Density-matrix conditions for the cinnamyl anion in the Hubbard model

The neutral parent is C₉H₉, with the SMILES [CH2]C=Cc1ccccc1. Its nine carbons, numbered in that order, have one π orbital each, and the nine bonds are 1–2–…–9 and 4–9. The Hamiltonian is H = −t Σ hᵢⱼ + U Σ nᵢ↑nᵢ↓, where hᵢⱼ = Σσ (c†ᵢσ cⱼσ + h.c.) hops along a bond. Here t = 1 and U = 1.5, so energies are in units of t.

We bound E₀, the lowest energy of this finite lattice model with 10 π electrons and any spin, by minimizing ⟨H⟩ under conditions that every two-electron density matrix obeys. The dual solutions are verified in interval arithmetic.

Bounds are rounded outwards (lower ones down, upper ones up). Gaps, gains and their percentages come from the printed numbers.

The Hückel levels are ±2.149, ±1.543, ±1 (twice) and 0, so 10 free electrons close a shell below a gap of 1.000. The best determinant found gives E₀ ≤ −7.1691 and a Lanczos vector of spin 0 over 15,876 determinants gives E₀ ≤ −7.4965, a correlation energy of 0.3274.

Averaged over spin rotations and the symmetry (5↔9, 6↔8), the one- and two-electron density matrices have 990 distinct entries, which fix ⟨H⟩ and are tied by ⟨Σnᵢ⟩ = 10 and ⟨c†c(Σnᵢ − 10)⟩ = 0. Condition D asks for ⟨A†A⟩ ≥ 0 for every combination A of products cc, which gives blocks of 45 singlet and 36 triplet pairs. Alone, it lets all 45 electron pairs take the ground state of two electrons with the one-body terms divided by 9. That energy is at least −0.4334 for a singlet and −0.4103 for a triplet, so E₀ ≥ 45×(−0.4334) = −19.5030. This puts 8.71 electrons in one orbital.

Q does the same for c†c†, and G for c†c less a constant, with 81 charge and 81 spin operators. T1 and T2 ask for ⟨A†A + AA†⟩ ≥ 0 with A made of ccc or of c†cc, in which three-electron terms cancel. Here their terms lie on at most two atoms or on one of the 10 connected triples. Symmetry splits the blocks further.

conditions | largest block | seconds | E₀ ≥ | gap/correlation energy
DQ | 31 | 1.4 | −8.257 | 232%
DG | 53 | 3.0 | −7.643 | 45%
DQG | 53 | 3.7 | −7.5599 | 19%
DQG + T1 | 58 | 4.4 | −7.5470 | 15%
DQG + T2 terms within a bond | 53 | 3.9 | −7.5599 | 19%
DQG + T2 terms on any two atoms | 145 | 6.0 | −7.5423 | 14%
DQG + T1 + T2 | 181 | 10 | −7.5186 | 6.8%

The optima found violate the missing conditions by these lowest eigenvalues, for A with a unit vector of coefficients over distinct products of spin orbitals.

optimum | Q (singlet, triplet) | G (charge, spin) | T1 (spin ½, 3/2) | T2 (spin ½, 3/2)
D | −3.7, −3.7 | −9.4, −35 | −3.2, −2.3 | −19, −18
DQ | imposed | −0.19, −0.19 | −0.056, −0.021 | −0.23, −0.17
DG | −0.057, −0.012 | imposed | −0.024, ≥ 0 | −0.040, −0.013
DQG | imposed | imposed | −0.0047, −0.0021 | −0.0065, −0.0035
DQG + T1 | imposed | imposed | imposed | −0.0047, −0.0034

A most violated T2 operator at the DQG optimum has 15%, 71% and 14% of its weight on one, two and three atoms. Of the 0.0413 that T1 and T2 gain together, T1 alone brings 31% and T2 within bonds 0%. Taking one block out of DQG lowers its unrounded bound by 0.171 for G's spin block, 0.043 for G's charge block, 0.036 for Q's singlets, 0.020 for D's singlets and 0.012 for Q's triplets, and by under 0.001 for D's triplets. Some of the uncertified optimal moments compare with the symmetry-averaged trial state's as follows.

moment | DQ | DQG | all five | trial state
⟨n₁⟩ | 1.213 | 1.245 | 1.245 | 1.249
⟨n₂⟩ | 1.082 | 1.077 | 1.076 | 1.075
⟨n₃⟩ | 1.268 | 1.290 | 1.295 | 1.303
⟨n₄⟩ | 1.058 | 1.047 | 1.047 | 1.044
⟨n₅⟩ | 1.094 | 1.089 | 1.089 | 1.089
⟨n₁↑n₁↓⟩ | 0.248 | 0.320 | 0.324 | 0.329
⟨n₂↑n₂↓⟩ | 0.169 | 0.238 | 0.240 | 0.241
⟨n₃↑n₃↓⟩ | 0.295 | 0.366 | 0.379 | 0.388
⟨n₄↑n₄↓⟩ | 0.158 | 0.222 | 0.233 | 0.236
⟨n₅↑n₅↓⟩ | 0.171 | 0.235 | 0.241 | 0.246
⟨h₁₂⟩ | 1.532 | 1.517 | 1.521 | 1.528
⟨h₂₃⟩ | 1.071 | 1.119 | 1.116 | 1.115
⟨h₃₄⟩ | 1.107 | 1.091 | 1.102 | 1.101
⟨h₄₅⟩ | 1.005 | 1.048 | 1.053 | 1.054
⟨h₅₆⟩ | 1.326 | 1.345 | 1.354 | 1.360
⟨S₁·S₂⟩ | −0.562 | −0.311 | −0.308 | −0.308
⟨S₂·S₃⟩ | −0.258 | −0.158 | −0.147 | −0.144
⟨S₃·S₄⟩ | −0.290 | −0.148 | −0.148 | −0.143
⟨S₄·S₅⟩ | −0.246 | −0.147 | −0.139 | −0.136
natural occupation 4 | 1.952 | 1.961 | 1.965 | 1.966
natural occupation 5 | 1.952 | 1.942 | 1.947 | 1.958
natural occupation 6 | 0.088 | 0.060 | 0.055 | 0.048
natural occupation 7 | 0.048 | 0.059 | 0.051 | 0.039

As U varies, the first three rungs give these lower bounds.

U | best determinant | trial spin | E₀ ≤ | DQ | DG | DQG | last gap/correlation energy
−4 | −24.214 | 0 | −25.230 | −116.939 | −25.687 | −25.536 | 30%
1 | −8.571 | 0 | −8.716 | −9.143 | −8.778 | −8.744 | 19%
2 | −5.769 | 0 | −6.349 | −7.455 | −6.619 | −6.468 | 21%
4 | −1.057 | 0 | −2.427 | −4.704 | −3.396 | −2.896 | 34%
8 | 4.746 | 0 | 3.400 | −0.067 | 0.907 | 2.318 | 80%
16 | 13.513 | 0 | 12.585 | 8.360 | 6.905 | 10.995 | 171%